Is there a complete gap above band 1 of a body-centred tetragonal lattice with space group I4/m?

An atom in the infinite continuum has H = −∇² + V with

V = 1.5 (cos x cos z + cos y cos z) + 1.5 [cos(2x + y) cos z + cos(x − 2y) cos z].

The coordinates are the phases bᵢ·r of the conventional cell's reciprocal basis, so ∇² = ∂x² + ∂y² + 0.75∂z², with energies in units of ħ²b₁²/2m. Reciprocal vectors G = (h, j, l) have integer entries with h + j + l even, and |G|² = h² + j² + 0.75l². Bound Δ = min E₂(k) − max E₁(k), over the whole Brillouin zone of the primitive cell.

Bounds are rounded outwards (lower ones down, upper ones up), and squared distances are rounded up. Percentages and bounds on Δ come from the printed numbers, unless marked “before rounding” or “by slope”.

Term by term, V ≥ v = −(1.5×2 + 1.5×2) = −6. Treated as separate oscillators (uncertified), the wells give Δ ≈ 2.5.

well at (in units of π) | per primitive cell | V | curvatures κ | quanta √(2κ) | lowest level
(0, 0, 1) | 1 | −6.00 | 4.50, 9.00, 9.00 | 3.00, 4.24, 4.24 | −0.26
(0.25, 0.66, 0) | 4 | −2.44 | 1.83, 5.70, 7.94 | 1.91, 3.38, 3.98 | 2.20

Symmetry and time reversal leave 1/8 of the zone, a polyhedron with corners Γ = (0, 0, 0), (1/2, 1/2, 0), (1/2, −1/2, 0), (1/2, 1/2, 1/2), (1/2, −1/2, 1/2), (0, 0, 1), (7/8, 1/8, 0), (7/8, −1/8, 0), (1/8, 1/8, 1) and (1/8, −1/8, 1), where |k|² ≤ 25/32. Plane waves up to a cutoff give upper bounds. On the rest H(k) ≥ d(G) = (|G| − |k|max)² − 6. If every d exceeds 0.5, subtracting Σ V|G⟩⟨G|V/(d − 0.5) over them (Schur) gives a lower matrix, whose levels below 0.5 are lower bounds at every k. Where a coarse search puts the edges, the two matrices give:

G² up to | waves | least d | E₁ at (0, 0, 1) | E₂ at (1/2, 1/2, 0)
5 | 27 | (√5.75 − 0.884)² − 6 ≈ −3.7 | ≤ −0.75, no lower bound | ≤ 0.45, no lower bound
8 | 63 | (√9.75 − 0.884)² − 6 ≈ −1.0 | ≤ −1.13, no lower bound | ≤ 0.30, no lower bound
14 | 145 | (√15.75 − 0.884)² − 6 ≈ 3.5 | [−1.292, −1.244] | [0.237, 0.252]
23.75 | 305 | (√25.75 − 0.884)² − 6 ≈ 11.6 | [−1.25869, −1.25779] | [0.24641, 0.24682]

With 305 waves, the symmetry points and corners show that Δ ≤ 0.25 + 1.26 = 1.51:

k | levels for V = 0 | E₁ | E₂
Γ | 0, 7/4 (×8) | [−1.31, −1.30] | [0.43, 0.44]
(1/2, 0, 1/2) | 7/16 (×2) | [−1.28, −1.27] | [0.28, 0.29]
(1/2, 1/2, 0) | 1/2 (×2) | [−1.28, −1.27] | [0.24, 0.25]
(1/2, 1/2, 1/2) | 11/16 (×4) | [−1.28, −1.26] | [0.41, 0.42]
(0, 0, 1) | 3/4 (×2) | [−1.26, −1.25] | [0.40, 0.41]
(7/8, 1/8, 0) | 25/32 (×4) | [−1.27, −1.25] | [0.43, 0.44]

In between, use that H(k) − |k|² is affine in k. Cut the domain into seven cells and freeze the lowest state of each centre. Its energy is at least E₁ and convex in k, so the corners prove E₁ ≤ −0.87:

corners (worst 6 cells) | top Ritz value there
Γ, (0, 0, 1), (1/8, 1/8, 1), (1/8, −1/8, 1) | −0.87, −1.20, −1.18, −1.18
Γ, (1/2, 1/2, 1/2), (1/2, −1/2, 1/2), (1/8, −1/8, 1) | −1.04, −0.94, −1.00, −1.03
Γ, (1/2, 1/2, 1/2), (1/2, −1/2, 1/2), (7/8, −1/8, 0) | −1.04, −0.94, −1.00, −1.03
Γ, (1/2, 1/2, 1/2), (1/8, 1/8, 1), (1/8, −1/8, 1) | −0.96, −1.02, −1.14, −1.08
Γ, (1/2, 1/2, 1/2), (7/8, 1/8, 0), (7/8, −1/8, 0) | −0.96, −1.02, −1.14, −1.08
Γ, (1/2, 1/2, 0), (1/2, 1/2, 1/2), (7/8, 1/8, 0) | −0.99, −1.20, −1.11, −1.05

For E₂, cut the domain afresh, and in each cell add to the lower matrix a large multiple of the projector on the centre's lowest state. That has rank one, so the least eigenvalue μ is still at most E₂. For any point c, μ − |k − c|² is concave in k, so its least value at the corners bounds the whole cell. With rounded entries this gives E₂ ≥ −0.01:

corners (worst 6 cells) | μ there | c | squared distance to c | least difference
Γ, (1/2, 1/2, 1/2), (1/2, −1/2, 1/2), (1/8, −1/8, 1) | 0.41, 0.24, 0.27, 0.27 | (0.43, 0.01, 0.54) | 0.41, 0.25, 0.27, 0.27 | −0.01
Γ, (1/2, 1/2, 1/2), (1/2, −1/2, 1/2), (7/8, −1/8, 0) | 0.41, 0.25, 0.28, 0.33 | (0.49, 0.01, 0.45) | 0.40, 0.25, 0.27, 0.32 | 0.00
Γ, (1/2, 1/2, 1/2), (1/8, 1/8, 1), (1/8, −1/8, 1) | 0.39, 0.29, 0.33, 0.31 | (0.23, 0.14, 0.56) | 0.31, 0.21, 0.16, 0.23 | 0.08
Γ, (1/2, 1/2, 1/2), (7/8, 1/8, 0), (7/8, −1/8, 0) | 0.39, 0.31, 0.40, 0.37 | (0.48, 0.15, 0.19) | 0.28, 0.20, 0.19, 0.26 | 0.11
Γ, (1/2, −1/2, 0), (1/2, −1/2, 1/2), (7/8, −1/8, 0) | 0.39, 0.22, 0.36, 0.39 | (0.41, −0.26, 0.06) | 0.24, 0.07, 0.22, 0.24 | 0.14
Γ, (1/2, 1/2, 0), (1/2, 1/2, 1/2), (7/8, 1/8, 0) | 0.40, 0.22, 0.36, 0.39 | (0.41, 0.27, 0.06) | 0.25, 0.07, 0.21, 0.24 | 0.15

Conversely, E₁ ≥ −1.25869 at (0, 0, 1) and E₂ ≤ 0.24682 at (1/2, 1/2, 0), so Δ ≤ 1.50551. The slack is the distance to that, as a share of its size. Now bisect the worst cell repeatedly, each half keeping its parent's bound if that is better. Here the corner values and distances aren't rounded. For comparison, the last column uses only that √(E + 6) has slope at most 1 in k, with at least as many cells.

cells | max E₁ ≤ | min E₂ ≥ | Δ ≥ | slack | time | Δ ≥, by slope
7 + 7 | −0.87 | 0.00 | 0.87 | 42% | 0.4 s | −4.49
40 + 40 | −1.10 | 0.17 | 1.27 | 16% | 3.0 s | −2.25
200 + 200 | −1.221 | 0.245 | 1.466 | 2.6% | 16 s | −0.56
800 + 200 | −1.2515 | 0.2459 | 1.4974 | 0.54% | 24 s | 0.32

So 1.4974 ≤ Δ ≤ 1.50551, and the gap is complete. Before rounding, the cutoff's uncertainty in the two levels behind the upper bound makes up 16% of this interval. The cells that could still hold the edges are too spread out to locate them. The oscillator estimate is about 1.7 times the gap.

The same proof at other depths gives:

V scaled by | max E₁ | min E₂ | Δ
0.25 | [0.52, 0.55] | [0.46, 0.49] | [−0.09, −0.03]
0.5 | [0.06, 0.09] | [0.43, 0.45] | [0.34, 0.39]
0.75 | [−0.54, −0.51] | [0.36, 0.37] | [0.87, 0.91]
1 | [−1.25869, −1.2515] | [0.2459, 0.24682] | [1.4974, 1.50551]

The gap opens between 0.25 and 0.5 times this depth.